A sum of squares for three coupled anharmonic coordinates

(a) A particle in three dimensions has H = −∇² + V with V = x⁴/4 + x²y² + 2x²z² + 2y⁴ + z²/4 (ħ²/2m = 1). E₀ is its lowest energy. Enclose E₀ between a sum of squares and a Gaussian.
(b) As in (a), with V = x⁴/4 + 9x²y² + 2x²z² + 2y⁴ + z²/4.

Bounds are rounded outwards (lower ones down, upper ones up). Gaps and percentages come from the rounded numbers as printed.

(a) For any real vector field W, H = ΣAᵢ†Aᵢ + U with Aᵢ = ∂ᵢ + Wᵢ and U = V + div W − |W|². So E₀ ≥ min U.

W = (x/2, y/2, z/2) has div W = 3/2 and |W|² = x²/4 + y²/4 + z²/4, so
  U = x⁴/4 + x²y² + 2x²z² + 2y⁴ − x²/4 − y²/4 + 3/2
    = (1/4)(x² + 2y² − 1/2)² + (y² + 1/8)² + 2x²z² + 91/64
and E₀ ≥ 91/64 > 1.42.

W = (2x/3, 4y/3, z/2) has div W = 5/2 and |W|² = 4x²/9 + 16y²/9 + z²/4, so
  U = x⁴/4 + x²y² + 2x²z² + 2y⁴ − 4x²/9 − 16y²/9 + 5/2
    = (1/4)(x² + 2y² − 8/9)² + (y² − 4/9)² + 2x²z² + 341/162
and E₀ ≥ 341/162 > 2.10.

Upper bound. Let ψ² be Gaussian with variances (α, β, δ) and mean 0, so that its kinetic energy is 1/(4α) + 1/(4β) + 1/(4δ). Here ⟨V⟩ = 3α²/4 + αβ + 2αδ + 6β² + δ/4. With α = 2/5, β = 3/10 and δ = 2/5, E₀ ≤ (5/8 + 5/6 + 5/8) + (3/25 + 3/25 + 8/25 + 27/50 + 1/10) = 197/60 < 3.29.

So 2.10 ≤ E₀ ≤ 3.29, a gap of 38% of the zero-point energy. Numerically (uncertified) E₀ ≈ 3.164. On the same scale the lower bounds 1.42 and 2.10 miss it by 55% and 34%, and the upper by 4.0%.

(b) W = (x/2, y/2, z/2) has div W = 3/2 and |W|² = x²/4 + y²/4 + z²/4, so
  U = x⁴/4 + 9x²y² + 2x²z² + 2y⁴ − x²/4 − y²/4 + 3/2
    = (1/4)(x² − 1/2)² + 2(y² − 1/16)² + 9x²y² + 2x²z² + 183/128
and E₀ ≥ 183/128 > 1.42.

W = (x, 5y/3, z/2) has div W = 19/6 and |W|² = x² + 25y²/9 + z²/4, so
  U = x⁴/4 + 9x²y² + 2x²z² + 2y⁴ − x² − 25y²/9 + 19/6
    = (1/4)(x² + 8y²/3 − 2)² + (2/9)(y² − 1/4)² + 23x²y²/3 + 2x²z² + 155/72
and E₀ ≥ 155/72 > 2.15.

Upper bound. Here ⟨V⟩ = 3α²/4 + 9αβ + 2αδ + 6β² + δ/4. With α = 1/4, β = 2/9 and δ = 1/2, E₀ ≤ (1 + 9/8 + 1/2) + (3/64 + 1/2 + 1/4 + 8/27 + 1/8) = 6641/1728 < 3.85.

So 2.15 ≤ E₀ ≤ 3.85, a gap of 45% of the zero-point energy. Numerically (uncertified) E₀ ≈ 3.741. On the same scale the lower bounds 1.42 and 2.15 miss it by 62% and 43%, and the upper by 2.9%.